CH₃⁸⁺ as a long rectangle: a lower bound from the local energy, built term by term

An electron moves around these fixed nuclei, with positions (x, y, z) in bohr:
  1: charge 6 at (0.013, 0.006, 0)
  2: charge 1 at (0.013, −0.694, 0)
  3: charge 1 at (−1.387, 0.006, 0)
  4: charge 1 at (−1.387, −0.694, 0)
E is the ground-state energy. In atomic units, without the constant repulsion between the nuclei, H = −∇²/2 + V, where V is the sum over the nuclei of −(charge)/(distance from the nucleus). Write Δ for ∇².
A variational calculation with many Gaussians gives E ≈ −20.791 (computed). The task is to prove a lower bound without a basis set.

Terms that are alike share a coefficient, and are written as sums:
  Σ is over all the nuclei
  Σ_A is over nucleus 1
  Σ_B is over nucleus 2
  Σ_C is over nucleus 3
  Σ_D is over nucleus 4
  Σ_K is over the pair (1, 2), 0.70 apart
  Σ_L is over the pair (3, 4), 0.70 apart
  Σ_N is over the pair (2, 4), 1.4 apart
  Σ_O is over the pair (1, 4), 1.6 apart
  Σ_P is over the pair (2, 3), 1.6 apart
Inside a sum, a is the electron's distance from the first nucleus and b from the second. So |∇a| = 1 and Δa = 2/a, and c = ∇a·∇b is the cosine of the angle between the directions to the two nuclei. Also r² = x² + y² + z².

The local energy of φ = exp(−S) is
  W = Hφ/φ = V + ΔS/2 − |∇S|²/2.
For any state ψ, integration by parts gives ⟨ψ|H − W|ψ⟩ = ∫|∇ψ − ψ∇φ/φ|²/2 ≥ 0, so E ≥ inf W (Barta's inequality). Here S must be finite inside the region. It may have cusps, but no kink across a surface, which would add a delta function to W. W is concave in the coefficients of S, so optimizing them is a convex problem with one constraint for each configuration, and only a few constraints are active. Adding a multiple of f to S changes W at the rate Δf/2 − ∇S·∇f. It can raise the best bound by at most its coefficient times the sum of these rates, weighted by the active constraints' Lagrange multipliers. Limits are for ε → 0⁺. Where W diverges, the constraint is that its leading coefficient is not negative, and the rates are those of that coefficient. The rates use the printed coefficients. Multipliers and optimized values are only computed. The multipliers add up to 1, apart from those where W diverges, and negligible ones are left out. “Proved” means that W ≥ the bound was verified for all configurations by interval arithmetic on boxes, with 1/r as a coordinate far away, and with each pole bounded through its coefficient. Proved bounds are rounded down, and the gaps and their percentages come from the bounds and E as printed.

Start with S = α Σ_A(a) + β Σ_B(a) + γ Σ_C(a) + δ Σ_D(a), a product of orbitals on all the nuclei. W's poles at the nuclei must not be negative, so α ≥ 6, β ≥ 1, γ ≥ 1 and δ ≥ 1. But far away all the ∇a are parallel, so |∇S|² tends to at least 81, and the best bound is only −81/2. S needs each cusp only near its own nucleus.

Each new term comes from a scan of simple ones, with additive constants sized from the variational calculation. Every candidate in turn is added, with all the coefficients roughly optimized, and one is picked by how close its bound comes to the computed E, with a penalty for a long formula. The other candidates shown are sampled afterwards, favouring those that gain, but leaving out any that beat it or nearly tie. Pairs of the candidates shown are tried too, though some may be skipped. A pair is kept only if it looks clearly better than those tried that include the term picked and have no tiny coefficient. The search also tries dropping a term that it added earlier. These tries are reported only when they are adopted.

Round 1. About 460 candidates are tried for a term ηf, including these:
  f = Σ_C(√(0.1 + a²)), Δf = Σ_C(3/√(0.1 + a²) − a²/((0.1 + a²)√(0.1 + a²))).
  f = z²/(0.01 + r²), Δf = 2/(0.01 + r²) − 14z²/(0.01 + r²)² + 8r²z²/(0.01 + r²)³.
  f = z²/(0.05 + r²), Δf = 2/(0.05 + r²) − 14z²/(0.05 + r²)² + 8r²z²/(0.05 + r²)³.
  f = ln(10 Σ_A(exp(−3a)) + Σ_B(exp(−3a)) + Σ_C(exp(−3a)) + Σ_D(exp(−3a))).
With all the coefficients optimized again:
  f | best η | bound
  Σ_C(√(0.1 + a²)) | −0.77 | −34.86
  z²/(0.01 + r²) | no gain (meaning under about 1% of what is left to gain)
  z²/(0.05 + r²) | no gain
  ln(10 Σ_A(exp(−3a)) + Σ_B(exp(−3a)) + Σ_C(exp(−3a)) + Σ_D(exp(−3a))) | −0.88 | −20.92
Keep ln(10 Σ_A(exp(−3a)) + Σ_B(exp(−3a)) + Σ_C(exp(−3a)) + Σ_D(exp(−3a))), so that S = α Σ_A(a) + β Σ_B(a) + γ Σ_C(a) + δ Σ_D(a) + η ln(10 Σ_A(exp(−3a)) + Σ_B(exp(−3a)) + Σ_C(exp(−3a)) + Σ_D(exp(−3a))).
With η = −0.9, δ = 0.09, γ = −0.058, β = 0 and α = 3.361, E ≥ −20.923 is proved, which leaves a gap of 0.13 to the computed E.
At the optimum, the active constraints are:
  (1) (0.07, 0.1, 0), 0.11 from nucleus 1: multiplier 0.42
  (2) (−0.19, −0.16, 0.13), 0.29 from nucleus 1: multiplier 0.34
  (3) (0.16, −0.18, 0), 0.24 from nucleus 1: multiplier 0.18
  (4) (−0.28, 0, 0), 0.29 from nucleus 1: multiplier 0.06

Round 2. About 450 candidates are tried for a term ζf, including these:
  f = Σ_A(√(0.1 + a²)), Δf = Σ_A(3/√(0.1 + a²) − a²/((0.1 + a²)√(0.1 + a²))).
  f = ln(Σ_A(exp(−6a)) + Σ_B(exp(−6a)) + 5 Σ_C(exp(−6a)) + Σ_D(exp(−6a))).
  f = Σ_K(ln(a + b)), Δf = Σ_K(2/(a(a + b)) + 2/(b(a + b)) − 2(1 + c)/(a + b)²).
  f = 1/Σ(a), for which, with m for the sum, ∇m = Σ((1)∇a), Δm = Σ(2/a) and Δf = 2|∇m|²/m³ − Δm/m².
  f = ln(Σ_A(exp(−8a)) + 1.5 Σ_B(exp(−8a)) + Σ_C(exp(−8a)) + Σ_D(exp(−8a))).
  f = Σ_P(ab/(a + b)), Δf = Σ_P(2a/(b(a + b)) + 2b/(a(a + b)) + 2c/(a + b) − 2a(2 + c)/(a + b)² − 2b(2 + c)/(a + b)² + 4ab(1 + c)/(a + b)³).
With all the coefficients optimized again:
  f | rates at (1), (2), (3), (4) | weighted sum | best ζ | bound
  Σ_A(√(0.1 + a²)) | 2.3, −1.0, −0.19, −1.1 | 0.53 | 0.042 | −20.906
  ln(Σ_A(exp(−6a)) + Σ_B(exp(−6a)) + 5 Σ_C(exp(−6a)) + Σ_D(exp(−6a))) | −17.2, 15.6, 11.1, 16.2 | 1.1 | 0.025 | −20.899
  Σ_K(ln(a + b)) | −3.6, −0.84, 3.9, −4.6 | −1.4 | −0.043 | −20.877
  1/Σ(a) | 0.715, −0.800, 0.235, −0.709 | 0.028 | no gain
  ln(Σ_A(exp(−8a)) + 1.5 Σ_B(exp(−8a)) + Σ_C(exp(−8a)) + Σ_D(exp(−8a))) | −24, 23, 17, 21 | 2.1 | 0.0083 | −20.905
  Σ_P(ab/(a + b)) | −2.3, 1.2, 2.4, 0.40 | −0.10 | −0.15 | −20.910
Keep Σ_K(ln(a + b)), so that S = α Σ_A(a) + β Σ_B(a) + γ Σ_C(a) + δ Σ_D(a) + η ln(10 Σ_A(exp(−3a)) + Σ_B(exp(−3a)) + Σ_C(exp(−3a)) + Σ_D(exp(−3a))) + ζ Σ_K(ln(a + b)).
With ζ = −0.04, η = −0.9, δ = 0.03, γ = 0, β = 0.077 and α = 3.398, E ≥ −20.881 is proved, which leaves a gap of 0.090.
At the optimum, the active constraints are:
  (1) (−0.29, −0.04, 0.29), 0.42 from nucleus 1: multiplier 0.39
  (2) (0.09, 0.05, 0), 0.089 from nucleus 1: multiplier 0.33
  (3) (0.05, −0.19, 0), 0.20 from nucleus 1: multiplier 0.22
  (4) (−0.3, 0.23, 0), 0.38 from nucleus 1: multiplier 0.06

Round 3. About 450 candidates are tried for a term κf, including these:
  f = Σ_N((a − b)²), Δf = Σ_N(12 − 4a/b − 4b/a − 4c).
  f = (x³ − 3xy²)/(0.1 + r²)³, Δf = −54x³/(0.1 + r²)⁴ + 162xy²/(0.1 + r²)⁴ + 48r²x³/(0.1 + r²)⁵ − 144r²xy²/(0.1 + r²)⁵.
  f = ln(Σ_A(exp(−5a)) + 0.5 Σ_B(exp(−5a)) + Σ_C(exp(−5a)) + Σ_D(exp(−5a))).
  f = Σ_P(ln(0.1 + (a − b)²)), Δf = Σ_P(4(a − b)/(a(0.1 + (a − b)²)) − 4(a − b)/(b(0.1 + (a − b)²)) + 4(1 − c)/(0.1 + (a − b)²) + 8(a − b)²(c − 1)/(0.1 + (a − b)²)²).
  f = Σ_L(a/(a + b)), Δf = Σ_L(2/(a(a + b)) − 2(2 + c)/(a + b)² − 2a/(b(a + b)²) + 4a(1 + c)/(a + b)³).
  f = Σ_O((a − b)⁴), Δf = Σ_O(8(a − b)³/a − 8(a − b)³/b + 24(1 − c)(a − b)²).
  f = Σ_O((a − b)³), Δf = Σ_O(−6a²/b + 30a + 6b²/a − 30b − 12ac + 12bc).
With all the coefficients optimized again:
  f | rates at (1), (2), (3), (4) | weighted sum | best κ | bound
  Σ_N((a − b)²) | 7.1, −4.9, −11, 6.7 | −0.87 | −0.0093 | −20.873
  (x³ − 3xy²)/(0.1 + r²)³ | 39, −12, 360, −62 | 87 | no gain
  ln(Σ_A(exp(−5a)) + 0.5 Σ_B(exp(−5a)) + Σ_C(exp(−5a)) + Σ_D(exp(−5a))) | 18, −25, 4.2, 17 | 0.71 | 0.071 | −20.852
  Σ_P(ln(0.1 + (a − b)²)) | 15, −7.5, −18, 33 | 1.4 | 0.0016 | −20.875
  Σ_L(a/(a + b)) | 0.138, 0.0255, −0.454, 0.698 | 0.0042 | no gain
  Σ_O((a − b)⁴) | 34, −160, 45, 41 | −27 | −0.0023 | −20.847
  Σ_O((a − b)³) | −25, 78, −21, −26 | 9.8 | 0.0060 | −20.849
Keep Σ_O((a − b)⁴), so that S = α Σ_A(a) + β Σ_B(a) + γ Σ_C(a) + δ Σ_D(a) + η ln(10 Σ_A(exp(−3a)) + Σ_B(exp(−3a)) + Σ_C(exp(−3a)) + Σ_D(exp(−3a))) + ζ Σ_K(ln(a + b)) + κ Σ_O((a − b)⁴).
With κ = −0.0023, ζ = −0.043, η = −0.72, δ = −0.01, γ = 0.06, β = 0.1185 and α = 3.898, E ≥ −20.849 is proved, which leaves a gap of 0.058.
At the optimum, the active constraints are:
  (1) (−0.04, −0.13, 0.33), 0.36 from nucleus 1: multiplier 0.406
  (2) (−0.001, 0.155, 0), 0.15 from nucleus 1: multiplier 0.37
  (3) (0.04, −0.18, 0), 0.19 from nucleus 1: multiplier 0.22
  (4) (0, −0.89, 0), 0.20 from nucleus 2: multiplier 0.004
  (5) (0.013 + ε, 0.006, 0), on nucleus 1: εW → α − 2.96η + 1.43ζ − 15.3κ − 6 (to three digits), multiplier 1.2

Round 4. About 450 candidates are tried for a term νf, including these:
  f = y/√(0.05 + r²), Δf = 3r²y/((0.05 + r²)²√(0.05 + r²)) − 5y/((0.05 + r²)√(0.05 + r²)).
  f = y/(0.1 + r²)², Δf = 24r²y/(0.1 + r²)⁴ − 20y/(0.1 + r²)³.
  f = Σ_C(ln(0.1 + a²)), Δf = Σ_C(6/(0.1 + a²) − 4a²/(0.1 + a²)²).
One more from the sample is left out, because its weighted sum of rates is unreliable.
With all the coefficients optimized again:
  f | rates at (1), (2), (3), (4), (5) | weighted sum | best ν | bound
  y/√(0.05 + r²) | 3.8, −31, 26, 1.6, 0 | −4.2 | −0.0031 | −20.838
  y/(0.1 + r²)² | −17, −710, 520, −20, 0 | −160 | −0.000075 | −20.839
  Σ_C(ln(0.1 + a²)) | −0.43, 0.37, −1.7, −3.4, 0 | −0.43 | −0.053 | −20.828
Keep Σ_C(ln(0.1 + a²)), so that S = α Σ_A(a) + β Σ_B(a) + γ Σ_C(a) + δ Σ_D(a) + η ln(10 Σ_A(exp(−3a)) + Σ_B(exp(−3a)) + Σ_C(exp(−3a)) + Σ_D(exp(−3a))) + ζ Σ_K(ln(a + b)) + κ Σ_O((a − b)⁴) + ν Σ_C(ln(0.1 + a²)).
With ν = −0.05, κ = −0.0025, ζ = −0.044, η = −0.72, δ = −0.011, γ = 0.132, β = 0.1219 and α = 3.8958, E ≥ −20.829 is proved, which leaves a gap of 0.038.
At the optimum, the active constraints are:
  (1) (0.12, −0.1, 0.29), 0.33 from nucleus 1: multiplier 0.421
  (2) (−0.04, 0.155, 0), 0.16 from nucleus 1: multiplier 0.3
  (3) (0.06, −0.16, 0), 0.17 from nucleus 1: multiplier 0.17
  (4) (−0.37, −0.08, 0), 0.39 from nucleus 1: multiplier 0.1
  (5) (0, −0.97, 0), 0.28 from nucleus 2: multiplier 0.009
  (6) (0.013 + ε, 0.006, 0), on nucleus 1: εW → α − 2.96η + 1.43ζ − 15.3κ − 6 (to three digits), multiplier 1.5

Round 5. About 450 candidates are tried for a term τf, including these:
  f = x/(0.01 + r²), Δf = 8r²x/(0.01 + r²)³ − 10x/(0.01 + r²)².
  f = ln(Σ_A(exp(−5a)) + 0.5 Σ_B(exp(−5a)) + Σ_C(exp(−5a)) + Σ_D(exp(−5a))).
  f = ln(Σ(exp(−3a))), for which, with m for the sum, ∇m = Σ((−3 exp(−3a))∇a), Δm = Σ((9 − 6/a) exp(−3a)) and Δf = Δm/m − |∇m|²/m².
  f = Σ_O(ln(a² + b²)), Δf = Σ_O(12/(a² + b²) − 4a²/(a² + b²)² − 4b²/(a² + b²)² − 8abc/(a² + b²)²).
  f = ln(Σ_A(exp(−5a)) + 5 Σ_B(exp(−5a)) + Σ_C(exp(−5a)) + Σ_D(exp(−5a))).
  f = ln(2 Σ_A(exp(−5a)) + Σ_B(exp(−5a)) + Σ_C(exp(−5a)) + Σ_D(exp(−5a))).
One more from the sample is left out, because its weighted sum of rates is unreliable.
With all the coefficients optimized again:
  f | rates at (1), (2), (3), (4), (5), (6) | weighted sum | best τ | bound
  x/(0.01 + r²) | 5.3, 61, −44, −13, 0.026, 0 | 12 | no gain
  ln(Σ_A(exp(−5a)) + 0.5 Σ_B(exp(−5a)) + Σ_C(exp(−5a)) + Σ_D(exp(−5a))) | 14.9, −0.735, 0.911, 16.5, 13.3, −4.92 | 0.60 | 0.043 | −20.814
  ln(Σ(exp(−3a))) | 7.70, 1.13, −1.91, 6.63, 8.39, −2.62 | 0.065 | no gain
  Σ_O(ln(a² + b²)) | −2.6, −0.95, 1.3, 8.7, −3.9, 0 | −0.32 | −0.015 | −20.826
  ln(Σ_A(exp(−5a)) + 5 Σ_B(exp(−5a)) + Σ_C(exp(−5a)) + Σ_D(exp(−5a))) | 12.0, 2.30, −4.23, 14.0, 12.5, −4.34 | 0.025 | no gain
  ln(2 Σ_A(exp(−5a)) + Σ_B(exp(−5a)) + Σ_C(exp(−5a)) + Σ_D(exp(−5a))) | 14.9, −0.770, 0.888, 16.7, 13.2, −4.92 | 0.60 | 0.041 | −20.815
Keep ln(Σ_A(exp(−5a)) + 0.5 Σ_B(exp(−5a)) + Σ_C(exp(−5a)) + Σ_D(exp(−5a))), so that S = α Σ_A(a) + β Σ_B(a) + γ Σ_C(a) + δ Σ_D(a) + η ln(10 Σ_A(exp(−3a)) + Σ_B(exp(−3a)) + Σ_C(exp(−3a)) + Σ_D(exp(−3a))) + ζ Σ_K(ln(a + b)) + κ Σ_O((a − b)⁴) + ν Σ_C(ln(0.1 + a²)) + τ ln(Σ_A(exp(−5a)) + 0.5 Σ_B(exp(−5a)) + Σ_C(exp(−5a)) + Σ_D(exp(−5a))).
With τ = 0.04, ν = −0.055, κ = −0.0024, ζ = −0.043, η = −0.864, δ = −0.014, γ = 0.1386, β = 0.1161 and α = 3.667, E ≥ −20.816 is proved, which leaves a gap of 0.025.

In all, S = 3.667 Σ_A(a) + 0.1161 Σ_B(a) + 0.1386 Σ_C(a) − 0.014 Σ_D(a) − 0.864 ln(10 Σ_A(exp(−3a)) + Σ_B(exp(−3a)) + Σ_C(exp(−3a)) + Σ_D(exp(−3a))) − 0.043 Σ_K(ln(a + b)) − 0.0024 Σ_O((a − b)⁴) − 0.055 Σ_C(ln(0.1 + a²)) + 0.04 ln(Σ_A(exp(−5a)) + 0.5 Σ_B(exp(−5a)) + Σ_C(exp(−5a)) + Σ_D(exp(−5a)))
gives E ≥ −20.816. The gap is 0.12% of the binding energy, −E.